Bottom of the lowest band, from local energies, in a tetragonal lattice with space group P4₂/nbc

A particle in the infinite continuum has H = −∇² + V, where

V = 5 C₁ − 8 C₂
C₁ = cos 2x cos z − cos 2y cos z
C₂ = sin 2x cos y sin 2z − cos x sin 2y sin 2z

The coordinates are the phases bᵢ·r of the cell's reciprocal basis, so ∇² = ∂x² + ∂y² + 0.75∂z², with energies in units of ħ²b₁²/2m. Reciprocal vectors G = (h, j, l) have integer entries, and |G|² = h² + j² + 0.75l². Bound the least energy E₀, which is measured from V's mean.

Bounds and percentage ranges are rounded outwards (lower limits down, upper ones up). Percentages come from the printed numbers.

Term by term V ≥ −(5×2 + 8×2) = −26, and subdividing the cell proves V ≥ v = −14.2. To improve on E₀ ≥ −14.2, write H = (∇ + ∇S)†·(∇ + ∇S) + ε, with S real and periodic. Here ε = V + ∇²S − |∇S|² is the local energy of exp(−S). The first term is nonnegative and annihilates exp(−S), so min ε ≤ E₀ ≤ max ε (Barta).

Build S from C₁ and C₂. Each symmetrized wave C below has −∇²C = tC, so its coefficient in ∇Cᵢ·∇Cⱼ is that in CᵢCⱼ times (tᵢ + tⱼ − t)/2.

wave | t | size at most
C₁ | 4.75 | 2
C₂ | 8 | 2
C₃ = sin x sin y | 2 | 1
C₄ = cos 2z | 3 | 1
C₅ = cos 2x + cos 2y | 4 | 2
C₆ = sin 2x cos y sin z + cos x sin 2y sin z | 5.75 | 2
C₇ = cos 2x cos 2y | 8 | 1
C₈ = sin 3x sin y + sin x sin 3y | 10 | 2
C₉ = cos 2x cos 2y cos 2z | 11 | 1
C₁₀ = sin 2x cos y sin 3z + cos x sin 2y sin 3z | 11.75 | 2
C₁₁ = cos 4z | 12 | 1
C₁₂ = cos 3x sin 2y sin z + sin 2x cos 3y sin z | 13.75 | 2
C₁₃ = sin x sin y cos 4z | 14 | 1
C₁₄ = cos 4x + cos 4y | 16 | 2
C₁₅ = cos 2x cos 4z + cos 2y cos 4z | 16 | 2
C₁₆ = sin 4x cos y sin z + cos x sin 4y sin z | 17.75 | 2
C₁₇ = sin 3x sin 3y | 18 | 1
C₁₈ = cos 4x cos 2z + cos 4y cos 2z | 19 | 2
C₁₉ = cos 3x sin 2y sin 3z + sin 2x cos 3y sin 3z | 19.75 | 2
C₂₀ = cos 4x cos 2y + cos 2x cos 4y | 20 | 2
C₂₁ = sin 3x sin y cos 4z + sin x sin 3y cos 4z | 22 | 2
C₂₂ = sin 4x cos y sin 3z + cos x sin 4y sin 3z | 23.75 | 2
C₂₃ = cos 4x cos 4z + cos 4y cos 4z | 28 | 2
C₂₄ = sin 3x sin 3y cos 4z | 30 | 1
C₂₅ = cos 4x cos 2y cos 4z + cos 2x cos 4y cos 4z | 32 | 2

C₁² = 1/2 + (1/2) C₄ − C₇ − C₉ + (1/4) C₁₄ + (1/4) C₁₈, so |∇C₁|² = 19/8 + (13/8) C₄ − (3/4) C₇ + (3/4) C₉ − (13/16) C₁₄ − (19/16) C₁₈
C₁C₂ = −(1/4) C₆ − (1/4) C₁₀ − (1/4) C₁₂ + (1/4) C₁₆ − (1/4) C₁₉ + (1/4) C₂₂, so ∇C₁·∇C₂ = −(7/8) C₆ − (1/8) C₁₀ + (1/8) C₁₂ − (5/8) C₁₆ + (7/8) C₁₉ − (11/8) C₂₂
C₂² = 1/4 − (1/4) C₃ + (1/8) C₅ − (1/4) C₈ − (1/4) C₁₁ + (1/4) C₁₃ − (1/8) C₁₄ − (1/8) C₁₅ − (1/4) C₁₇ − (1/8) C₂₀ + (1/4) C₂₁ + (1/8) C₂₃ + (1/4) C₂₄ + (1/8) C₂₅, so |∇C₂|² = 2 − (7/4) C₃ + (3/4) C₅ − (3/4) C₈ − (1/2) C₁₁ + (1/4) C₁₃ + (1/4) C₁₇ + (1/4) C₂₀ − (3/4) C₂₁ − (3/4) C₂₃ − (7/4) C₂₄ − C₂₅

For S = s₁C₁ + s₂C₂, ε has mean −2.375 s₁² − 2 s₂², and its terms include C₁ times 5 − 4.75 s₁ and C₂ times −8 − 8 s₂.

The coefficients 20/19 and −1 would make ∇²S cancel V. Tuned for a term-by-term estimate, S = 0.093 C₁ − 0.48 C₂ gives
ε = −0.481341375 + 4.55825 C₁ − 4.16 C₂ + 0.4032 C₃ − 0.014054625 C₄ − 0.1728 C₅ − 0.07812 C₆ + 0.00648675 C₇ + 0.1728 C₈ − 0.00648675 C₉ − 0.01116 C₁₀ + 0.1152 C₁₁ + 0.01116 C₁₂ − 0.0576 C₁₃ + 0.0070273125 C₁₄ − 0.0558 C₁₆ − 0.0576 C₁₇ + 0.0102706875 C₁₈ + 0.07812 C₁₉ − 0.0576 C₂₀ + 0.1728 C₂₁ − 0.12276 C₂₂ + 0.1728 C₂₃ + 0.4032 C₂₄ + 0.2304 C₂₅.
The waves add up to at most 21.208 in size, so E₀ ≥ −21.69, which is no better than v.

Tuned for the true minimum, S = 0.51 C₁ − 0.63 C₂ gives
ε = −1.4115375 + 2.5775 C₁ − 2.96 C₂ + 0.694575 C₃ − 0.4226625 C₄ − 0.297675 C₅ − 0.562275 C₆ + 0.195075 C₇ + 0.297675 C₈ − 0.195075 C₉ − 0.080325 C₁₀ + 0.19845 C₁₁ + 0.080325 C₁₂ − 0.099225 C₁₃ + 0.21133125 C₁₄ − 0.401625 C₁₆ − 0.099225 C₁₇ + 0.30886875 C₁₈ + 0.562275 C₁₉ − 0.099225 C₂₀ + 0.297675 C₂₁ − 0.883575 C₂₂ + 0.297675 C₂₃ + 0.694575 C₂₄ + 0.3969 C₂₅.
Subdivision proves −6.51 ≤ ε ≤ 6.0 everywhere.

Since min ε is concave in S, it can be maximized numerically, and then proved by subdivision. The listed waves join S in order of their terms' sizes in the last ε above. The shortfall is measured from the upper end of −4.393 ≤ E₀ ≤ −4.392, which Ritz's method and a Schur complement give in 475 fully symmetric functions (the ground state is positive, so it has that symmetry).

waves in S | rounded coefficients of C₁, C₂ | E₀ ≥ | relative shortfall | time
C₁ and C₂ | 0.50, −0.62 | −6.50 | 48% | 1.0 s
+ C₆, C₂₂ | 0.51, −0.64 | −6.48 | 48% (little gain) | 1.7 s
+ C₁₆, C₁₉, C₂₅ | 0.51, −0.65 | −6.35 | 45% | 0.6 s
+ C₃, C₅, C₈, C₁₈, C₂₄ | 0.66, −0.74 | −5.53 | 26% | 0.6 s
+ C₄, C₇, C₉, C₁₀, C₁₁, C₁₂, C₁₃, C₁₄, C₁₅, C₁₇, C₂₀, C₂₁, C₂₃ | 0.68, −0.78 | −4.99 | 14% | 0.8 s

Second-order perturbation theory gives −5²×(1/2)/4.75 − 8²×(1/4)/8 ≈ −4.632, which is provably too low, by 5.4% to 5.5% of |E₀|.

Scale V by λ, and compare the first row's bound and relative shortfall with those of the Schur complement on the 10 functions of least t, which lowers λV among the rest to a floor proved afresh for each λ. Barta's bounds use the unrounded coefficients.

λ | E₀ at most | floor of λV | rounded coefficients in S | Barta | Schur
0.25 | −0.2937 | −3.55 | 0.21, −0.22 | −0.770 (162%) | −0.2962 (0.85%)
1 | −4.392 | −14.2 | 0.50, −0.62 | −6.50 (48%) | −6.52 (48%)
4 | −34.1 | −56.7 | 1.1, −1.5 | −38.5 (13%) | −56.1 (65%)
16 | −179.4 | −227 | 2.1, −3.2 | −187.0 (4.2%) | −263 (47%)

Barta's bound is the higher only at λ = 1, 4 and 16.